Lowest level of a nonomino with attractive, repulsive and free walls

A B C · D
E F G H I

In the union of these 9 unit squares, a particle has the energy ∫|∇ψ|² + ∮αψ², so that ∂ψ/∂n + αψ = 0 on the boundary. Here α = 0 (free, or Neumann) along the left of AE and the top of ABC; α = 1 along the bottom of EFGHI, the top of H and the top of D; and α = −1 on every other wall. Bound the lowest eigenvalue λ, in the continuum, and decide its sign. Also bound s = ∫ψ² over the walls with α = −1, for the normalized ground state.

Bounds are rounded outwards (lower ones down, upper ones up). Gaps and the bounds on s come from the printed numbers.

A constant ψ gives λ ≤ (1×7 − 1×4)/9 = 1/3. Along a straight run of squares, the energy per unit probability is at least the lowest level of an interval with the same length and end coefficients.

direction | runs | length | α at the ends | level ≥
along x | ABC | 3 | −1, 0 | −1.010
along x | D | 1 | −1, −1 | −2.383
along x | EFGHI | 5 | −1, 0 | −1.001
along y | AE, BF, CG | 2 | 0, 1 | 0.289
along y | DI | 2 | 1, 1 | 0.740
along y | H | 1 | 1, 1 | 1.707

No square's two runs are cheaper than D's, so slicing gives λ ≥ −1.643.

From above, try a piecewise bilinear ψ with these corner values:

 0  0  1  2 12 12
 0  0  1  1  9 20
 0  0  0  2  4 12

Summed over A to I, ∫|∇ψ|² = (0 + 6 + 4 + 340 + 0 + 4 + 10 + 210 + 804)/6 = 689/3 and ∫ψ² = (0 + 12 + 58 + 6460 + 0 + 4 + 40 + 672 + 4956)/36 = 6101/18. The integral of ψ² is 636 where α = −1 and 763/3 where α = 1. So λ ≤ −2736/6101 ≤ −0.4484.

Hersch's method gives each shared edge its own number p, and adds p∫ψ² over that edge to the energy on one side and −p∫ψ² on the other, which changes nothing in total. Each square then separates into intervals with these Robin coefficients at their ends (α at walls), and λ is at least the lowest square's level. The table gives each interval's two coefficients and its ground state, with rounded constants and coordinates measured within the square, and adds up the exact levels, each rounded down.

square | x ends: ground state | y ends: ground state | level ≥
A | (0, −0.9): cosh(1.12x) | (0.3, 0): cos(0.522(1−y)) | −1.247 + 0.272 = −0.975
B | (0.9, −1.1): cosh(1.13x + 1.1) | (0.3, 0): cos(0.522(1−y)) | −1.269 + 0.272 = −0.997
C | (1.1, −1): sinh(0.985x + 1.4) | (0, 0): 1 | −0.970
D | (−1, −1): cosh(1.54x − 0.77) | (0.6, 1): cos(1.18y − 0.47) | −2.383 + 1.383 = −1.000
E | (0, −0.9): cosh(1.12x) | (1, −0.3): sin(0.568y + 0.52) | −1.247 + 0.322 = −0.925
F | (0.9, −1.1): cosh(1.13x + 1.1) | (1, −0.3): sin(0.568y + 0.52) | −1.269 + 0.322 = −0.947
G | (1.1, −1.3): cosh(1.32x + 1.2) | (1, 0): cos(0.860(1−y)) | −1.735 + 0.740 = −0.995
H | (1.3, −1.6): cosh(1.61x + 1.1) | (1, 1): cos(1.31y − 0.65) | −2.605 + 1.707 = −0.898
I | (1.6, −1): sinh(0.917x + 0.65) | (1, −0.6): sinh(0.420y + 0.45) | −0.841 − 0.177 = −1.018

Hence λ ≥ −1.018, set by I. Subdividing tightens this. Each row below uses the optimal p on its grid for the lower bound, and Rayleigh–Ritz with piecewise biquadratic functions for the upper one. The best trial state's kinetic energy is 0.989. Graded parts grow as 1:3:5:… from both ends.

parts per side | numbers p | functions | lower | upper | gap/kinetic energy | time
1 | 10 | 53 | −1.003 | −0.839 | 17% | 9 ms
2 equal | 56 | 177 | −0.930 | −0.860 | 7.1% | 20 ms
4 graded | 256 | 641 | −0.891 | −0.871 | 2.0% | 40 ms
8 graded | 1088 | 2433 | −0.8788 | −0.8738 | 0.51% | 0.1 s
16 graded | 4480 | 9473 | −0.8755 | −0.8741 | 0.14% | 0.6 s

The attraction pulls λ below zero, which the bilinear trial state is the first to prove.

If α = −1 is changed to β, the old ground state shows that the new level is at most −0.8741 + (β + 1)s.

β | lower | upper | hence
−1.5 | −2.2847 | −2.2815 | s ≤ 2.83
−1.1 | −1.1325 | −1.1299 | s ≤ 2.59
−0.9 | −0.6327 | −0.6305 | s ≥ 2.41
−0.5 | 0.17861 | 0.17952 | s ≥ 2.10

The best biquadratic trial state has s = 2.50, with 70.1% along the right of DI, 29.7% along the left of D and 0.2% along the right of C.